A renormalized lower bound for the Heisenberg chain with three-spin hopping

Each site n ∈ ℤ has a spin ½, with Pauli matrices Xₙ, Yₙ, Zₙ, and

H = Σₙ [XₙXₙ₊₁ + YₙYₙ₊₁ + 2 (XₙZₙ₊₁Xₙ₊₂ + YₙZₙ₊₁Yₙ₊₂) + ZₙZₙ₊₁].

Bound the ground-state energy per site, e, by consistent marginals that a matrix-product tensor compresses.

Bounds are rounded outwards (lower ones down, upper ones up). Gaps come from the printed numbers.

Turning every second spin by π about z makes the summand −XₙXₙ₊₁ − YₙYₙ₊₁ + 2 (XₙZₙ₊₁Xₙ₊₂ + YₙZₙ₊₁Yₙ₊₂) + ZₙZₙ₊₁, and all below is in that frame. Take the matrix-product state with A(↑) = [[5, −4], [4, −1]] and A(↓) = [[8, 3], [−3, 3]]. On the entries 11, 12, 22 of a symmetric M, its transfer map M → ΣAMAᵀ is [[89, 8, 25], [−4, −6, 13], [25, −26, 10]], with leading eigenvalue 96.25. Contracting with the left and right fixed points [[0.775, 0.002], [0.002, 0.225]] and [[0.775, −0.002], [−0.002, 0.225]] (shown rounded) gives ⟨XₙXₙ₊₁⟩ = 0.5668, ⟨YₙYₙ₊₁⟩ = 0.4911, ⟨XₙZₙ₊₁Xₙ₊₂⟩ = −0.4107, ⟨YₙZₙ₊₁Yₙ₊₂⟩ = −0.1123 and ⟨ZₙZₙ₊₁⟩ = −0.2250, so e ≤ −2.328. Bond dimension χ = 48 gives e ≤ −2.770. The best product state found has −1.451, which puts the correlation energy at about 1.319. Gaps to −2.770, in brackets below, are fractions of that.

Minimizing the energy over density matrices of a window whose left and right marginals agree gives e ≥ −4.382 on 3 sites (122%), −4.00001 on 4 (93%), −3.191 on 5 (32%), −3.081 on 6 (24%), −3.078 on 7 (23%) and −2.920 on 8 (11%), the last in 13 s.

Beyond six sites, keep only ω = (1⊗W⊗1)ρ(1⊗W⊗1)ᵀ, of side 4χ², where W sends the inner spins to the product of their matrices: ↑↑ → [[9, −16], [16, −15]], ↑↓ → [[52, 3], [35, 9]], ↓↑ → [[52, −35], [−3, 9]], ↓↓ → [[55, 33], [−33, 0]], and so on. If R and L multiply in one more spin's matrix on the right and on the left, the next length's ω′ ⪰ 0 has tr_right ω′ = (1⊗R)ω(1⊗R)ᵀ and tr_left ω′ = (L⊗1)ω(L⊗1)ᵀ. The state is also averaged over the rotation by π about z, which the six-site ρ must respect. The true state meets all these conditions whatever the tensor, so each entry below is a lower bound on e. A column ends when it stalls, closes the gap or grows costly.

sites | side of ρ | the tensor above | a χ = 3 tensor with energy −2.382 | a χ = 4 tensor with energy −2.590
8 | 256 | −3.03601 (20%), 0.2 s | −2.977 (16%), 0.6 s | −2.934 (12%), 5 s
12 | 4096 | −3.034 (20%), 0.4 s | −2.970 (15%), 2 s | −2.908 (10%), 16 s
16 | 65536 | not run | −2.970 (15%), 4 s | −2.896 (9.6%), 27 s
24 | 2²⁴ | not run | not run | −2.892 (9.2%), 56 s

Compression leaves a gap of 0.122 at best in this table, 1.2 times smaller than the 0.150 of eight full sites. A random χ = 2 tensor gives −3.077 (23%) on 12 sites. Altogether −2.892 ≤ e ≤ −2.770. The lower bound comes from the table's entry for 24 sites and χ = 4, and the upper from the state with χ = 48, by separate certificates that are not printed.

uncertified mean, in the turned frame | optimum on 24 sites, χ = 4 | a trial state of large χ
XₙXₙ₊₁ | 0.1886 | 0.2093
YₙYₙ₊₁ | 0.1819 | 0.2042
XₙZₙ₊₁Xₙ₊₂ | −0.5844 | −0.6023
YₙZₙ₊₁Yₙ₊₂ | −0.6347 | −0.5255
ZₙZₙ₊₁ | −0.0829 | −0.0989